Electrons at fillings 1/6, 1/3 and 1/2 of bilayer graphene's N = 2 Landau level, with Rytova–Keldysh screening

Spin-polarized electrons on the infinite plane are confined to bilayer graphene's N = 2 Landau level, with ν particles per flux quantum. Lengths are in magnetic lengths ℓ, and energies in e²/ℓ. The sheet is polarizable, with screening length 6. The pair potential is v(r) = ∫₀^∞ exp(−z) dz/√(r² + 36z²), with transform v̂(k) = 2π/(k(1 + 6k)). The level's form factor is F = 1 − (1/2)x + (1/16)x², with x = k². We bound ε, the least interaction energy per particle less the uniform mean field, in this projected model.

Bounds are rounded outwards: lower ones and their terms down, and upper ones (the trial states' energies) up. Gaps and percentages come from the printed numbers.

The guiding centres Rⱼ have a structure factor s = ⟨|Σⱼ exp(ik·Rⱼ)|²⟩/N ≥ 0, averaged over angles and without the mean density's peak. Write x = k² and [f] = ∫s f exp(−x/2) dx. A particle has on average aₘ = 2ν − 2(−1)ᵐ + [Lₘ] ≥ 0 partners of relative angular momentum m, with Laguerre's Lₘ(x). The statistics make aₘ = 0 for even m. With U = (1 − (1/2)x + (1/16)x²)² v̂/(4π), ε = ε₀ + [U]/2, where ε₀ = −½∫U exp(−x/2) dx = −0.130795, rounded down. Since s ≥ 0, any W ≤ U has [W] ≤ [U]. A certificate is a W whose moment the constraints bound from below. Interval arithmetic proves each inequality for all x > 0.

Those are the pair constraints. For three-fermion operators O, ⟨O†O + OO†⟩ ≥ 0 gives matrix conditions on the same unknowns. T2 is for a pair with odd m and a hole with angular momentum j about it, up to some m + j. Its diagonal is aₘ/4 + [ψ] ≥ 1, where ψ = 2(i!/(i + l)!) xˡ Lᵢ⁽ˡ⁾(x)² exp(−x/2), i = min(m, j) and l = |m − j|. T1 is for three particles, up to some total angular momentum, and starts with 3a₁ + a₃ ≥ 16 − 16/(3ν).

ν = 1/6.
W = 0.03143L₀ + 0.01972L₁ + 0.01136L₂ + 0.00533L₃ + 0.00282L₄ + 0.00093L₅ = 0.07159 − 0.07436x + 0.05357x²/2 − 0.02591x³/6 + 0.00747x⁴/24 − 0.00093x⁵/120 ≤ U

x | 0.5 | 1 | 1.4 | 2 | 5.3 | 7 | 13.3
U | 0.07906 | 0.02260 | 0.00931 | 0.00233 | 0.00016 | 0.00354 | 0.1751
W | 0.04059 | 0.02000 | 0.00929 | 0.00020 | 0.00015 | −0.00060 | 0.1749

So [W] = 0.03926 − 0.14318ν + 0.01972a₁ + 0.00533a₃ + 0.00093a₅, and ε ≥ −0.13080 + 0.00769 = −0.12311.

ν = 1/3.
W = 0.00703L₀ + 0.00354L₁ + 0.00182L₂ + 0.00041L₄ + 0.00005L₅ = 0.01285 − 0.00907x + 0.00478x²/2 − 0.00214x³/6 + 0.00066x⁴/24 − 0.00005x⁵/120 ≤ U

x | 0.5 | 1 | 2.4 | 4 | 7.9 | 10 | 15 | 24
U | 0.07906 | 0.02260 | 0.00080 | 0 | 0.00900 | 0.04008 | 0.3046 | 2.099
W | 0.00887 | 0.00584 | 0.00080 | −0.00140 | 0.00880 | 0.03782 | 0.2866 | 2.047

So [W] = 0.01134 − 0.0257ν + 0.00354a₁ + 0.00005a₅, and ε ≥ −0.13080 + 0.00138 = −0.12942.

ν = 1/2. Use T2 for m = 1 and j = 4, with ψ = (1/12)x³(4 − x)² exp(−x/2). The optimum with pair constraints alone violates it, with a₁/4 + [ψ] = 0.526.
W = 0.01264L₀ + 0.008055L₁ + 0.00367L₂ + 0.00255L₃ + 0.00133L₄ − 0.00014L₆ + 0.00162ψ = 0.028105 − 0.027525x + 0.0172x²/2 − 0.00507x³/6 − 0.00077x⁴/24 + 0.00084x⁵/120 − 0.00014x⁶/720 + 0.00162ψ ≤ U

x | 0.5 | 1 | 2.4 | 5 | 7 | 10 | 18.9
U | 0.07906 | 0.02260 | 0.00080 | 0.00006 | 0.00354 | 0.04008 | 0.8176
W | 0.01655 | 0.00905 | 0.00079 | 0.00002 | −0.00268 | −0.01468 | 0.8158

So [W] = 0.000905 + 0.00162(a₁/4 + [ψ] − 1) + 0.00255(3a₁ + a₃ − 16/3), and ε ≥ −0.13080 + 0.00045 = −0.13035.

Upper bounds come from Hartree–Fock states. Uniform occupation gives νε₀, and each density wave adds its direct energy less its exchange.

State | ν = 1/6 | ν = 1/3 | ν = 1/2
uniform occupation | −0.0217 | −0.0435 | −0.0653
stripes | −0.1034 (period 6.2) | −0.1146 (period 5.1) | −0.1196 (period 4.9)
triangular Wigner crystal | −0.1171 | −0.1215 | −0.1222
triangular crystal of 2-particle bubbles | −0.0988 | −0.1182 | −0.1222
triangular crystal of 3-particle bubbles | −0.0757 | −0.1107 | −0.1207
triangular crystal of 4-particle bubbles | – | −0.1012 | −0.1179

Optimized lower bounds follow, first from the pair constraints up to a given m, and last with one group of them left out.

Constraints | ν = 1/6 | ν = 1/3 | ν = 1/2 | Time
s ≥ 0 alone | −0.1308 | −0.1308 | −0.1308 | –
m ≤ 1 | −0.1302 | −0.1308 | −0.1308 | 0.02 s
m ≤ 3 | −0.1262 | −0.1298 | −0.1308 | 0.04 s
m ≤ 5 | −0.1231 | −0.1294 | −0.1308 | 0.03 s
m ≤ 7 | −0.1222 | −0.1293 | −0.1308 | 0.04 s
m ≤ 11 | −0.1220 | −0.1293 | −0.1308 | 0.05 s
m ≤ 15 | −0.1220 | −0.1292 | −0.1308 | 0.07 s
m ≤ 19 | −0.1219 | −0.1292 | −0.1308 | 0.08 s
pairs and T1 to 15 | −0.1219 | −0.1292 | −0.1297 | 0.1 s
pairs and T2 to 4 | −0.1219 | −0.1292 | −0.1307 | 0.1 s
pairs and T2 to 10 | −0.1219 | −0.1288 | −0.1295 | 0.3 s
pairs and T1 to 15 and T2 to 16 | −0.1218 | −0.1281 | −0.1291 | 1.0 s
m ≤ 19 without the statistics' zeros | −0.1219 | −0.1293 | −0.1308 | –
m ≤ 19 without aₘ ≥ 0 | −0.1307 | −0.1307 | −0.1308 | –

With gaps relative to the best trial state's gain over uniform occupation:
At ν = 1/6, −0.1218 ≤ ε ≤ −0.1171 (4.9%); T1 and T2 close 2.1% of the gap that pairs leave.
At ν = 1/3, −0.1281 ≤ ε ≤ −0.1215 (8.5%); T1 and T2 close 14% of the gap that pairs leave.
At ν = 1/2, −0.1291 ≤ ε ≤ −0.1222 (12%); T1 and T2 close 20% of the gap that pairs leave.

The first amplitudes at the relaxations' optima are uncertified, and 0 means under 0.0005. They're left out for ν = 1/2.

m | 1 | 3 | 5 | 7
pseudopotential Vₘ | 0.214 | 0.175 | 0.152 | 0.136
ν = 1/6: aₘ with pair constraints | 0 | 0 | 0 | 0
with T1 and T2 | 0 | 0 | 0 | 0
in the best trial state | 0.002 | 0.05 | 0.29 | 0.81
ν = 1/3: aₘ with pair constraints | 0 | 0.50 | 4.43 | 1.52
with T1 and T2 | 0 | 1.66 | 1.90 | 0.70
in the best trial state | 0.28 | 1.40 | 2.08 | 1.52